Uncertainty principles compared for a three-term power-law potential in three dimensions

(a) A particle in three dimensions has H = −∇² + V with V = 4r² − 1/r + 4/r² (ħ²/2m = 1). E₀ is its lowest energy with angular momentum ℓ = 1. Find which inequalities for the kinetic energy T bound E₀, and how well.
(b) As in (a), with V = 4r² − 16/r + 4/r².

Bounds are rounded outwards (lower ones down, upper ones up). Gaps and percentages come from the rounded numbers as printed.

(a) Writing ψ = rYf(r), with Y a spherical harmonic, makes f a radial function in 5 dimensions, with ∇²f = f″ + 4f′/r and weight r⁴.

The radial field r^q has divergence (q + 4)r^(q − 1), so Cauchy–Schwarz gives 4T⟨r^(2q)⟩ ≥ (q + 4)²⟨r^(q − 1)⟩². The power means ⟨r^k⟩^(1/k) grow with k.

Hardy, q = −1. T ≥ (9/4)⟨1/r²⟩, so H ≥ U = 4r² − 1/r + 25/(4r²), and
  r²(U − 227/25) = 4r⁴ − 227r²/25 − r + 25/4 = 4(r² − 6/5)² + (13/25)(r − 25/26)² + 3/325 ≥ 0
gives E₀ ≥ 227/25 = 9.08.

Coulomb, q = 0. With s = 1/⟨1/r⟩, T ≥ 4/s², while ⟨r²⟩ ≥ s², ⟨1/r⟩ = 1/s and ⟨1/r²⟩ ≥ 1/s². So ⟨H⟩ ≥ F = 4s² − 1/s + 8/s², and
  s²(F − 659/63) = 4s⁴ − 659s²/63 − s + 8 = (s − 7/6)²(4s² + 28s/3 + 370/63) + 1/162 ≥ 0
gives E₀ ≥ 659/63 > 10.460.

Heisenberg, q = 1. With s = √⟨r²⟩, T ≥ 25/(4s²). But ⟨1/r⟩ ≥ 1/s points the wrong way for −1/r, so the minimum of 4s² − 1/s + 41/(4s²), about 12.01, is not shown to be a bound.

Sharing T. A share α holds off the attraction, as αT − ⟨1/r⟩ ≥ −1/(16α) by q = 0, and the rest uses q = 1, with s = √⟨r²⟩ and T ≥ 25/(4s²). The best share is near 0.12. For α = 1/5 the rest is at least F = 4s² + 9/s², and
  s²(F − 12) = 4s⁴ − 12s² + 9 = 4(s² − 3/2)² ≥ 0
gives E₀ ≥ −5/16 + 12 = 187/16 > 11.687.

Upper bound. The mean energy of any trial state is at least E₀. The state f = r e^(−a²r²/2) has ⟨rⁿ⁺²⟩/⟨rⁿ⟩ = (n + 7)/(2a²) and ⟨r⟩ = 16/(5√π·a), and kinetic energy 19a²/10. So ⟨H⟩ = 19a²/10 + 14/a² − 16a/(15√π) + 8a²/5, which has a minimum near a = 1.44, and a = 17/12 gives E₀ ≤ 5491/1440 + 2016/289 − 68/(45√π) + 289/90 < 13.148.

So 11.687 ≤ E₀ ≤ 13.148, a gap of 24% of the height above the bottom of the well (6.16). Numerically (uncertified) E₀ ≈ 13.1412. On the same scale the lower bounds 9.080, 10.460 and 11.687 miss it by 66%, 44% and 24%, and the upper by 0.11%.

(b) Hardy, q = −1. T ≥ (9/4)⟨1/r²⟩, so H ≥ U = 4r² − 16/r + 25/(4r²), and
  r²(U + 49/6) = 4r⁴ + 49r²/6 − 16r + 25/4 = 4(r² − 9/20)² + (200/17)(r − 17/25)² + r²/510 ≥ 0
gives E₀ ≥ −49/6 > −8.17.

Coulomb, q = 0. With s = 1/⟨1/r⟩, T ≥ 4/s², while ⟨r²⟩ ≥ s², ⟨1/r⟩ = 1/s and ⟨1/r²⟩ ≥ 1/s². So ⟨H⟩ ≥ F = 4s² − 16/s + 8/s², and
  s²(F + 5) = 4s⁴ + 5s² − 16s + 8 = 4(s² − 5/8)² + 10(s − 4/5)² + 3/80 ≥ 0
gives E₀ ≥ −5.

Heisenberg, q = 1. With s = √⟨r²⟩, T ≥ 25/(4s²). But ⟨1/r⟩ ≥ 1/s points the wrong way for −16/r, so the minimum of 4s² − 16/s + 41/(4s²), about −1.896, is not shown to be a bound. Numerically it lies above E₀.

Sharing T. A share α holds off the attraction, as αT − 16⟨1/r⟩ ≥ −16/α by q = 0, and the rest uses q = 1, with s = √⟨r²⟩ and T ≥ 25/(4s²). The best share is near 1. For α = 15/16 the rest is at least F = 4s² + 281/(64s²), and
  s²(F − 67/8) = 4s⁴ − 67s²/8 + 281/64 = 4(s² − 67/64)² + 7/1024 ≥ 0
gives E₀ ≥ −256/15 + 67/8 = −1043/120 > −8.70.

Upper bound. Take f = φ = r² e^(−5r), so that f′/φ = 2/r − 5. Averaging over the normalized φ², ⟨rⁿ⁺¹⟩/⟨rⁿ⟩ = (n + 9)/10, so ⟨1/r²⟩ = 25/14, ⟨1/r⟩ = 5/4 and ⟨r²⟩ = 9/10. Then
  kinetic = ⟨25 − 20/r + 4/r²⟩ = 25 − 25 + 50/7 = 50/7
  potential = ⟨4r² − 16/r + 4/r²⟩ = 18/5 − 20 + 50/7 = −324/35
and E₀ ≤ 50/7 − 324/35 = −74/35 < −2.11.

So −5.00 ≤ E₀ ≤ −2.11, a gap of 22% of the height above the bottom of the well (12.9). Numerically (uncertified) E₀ ≈ −2.192. On the same scale the lower bounds −8.17, −5.00 and −8.70 miss it by 46%, 22% and 50%, and the upper by 0.64%.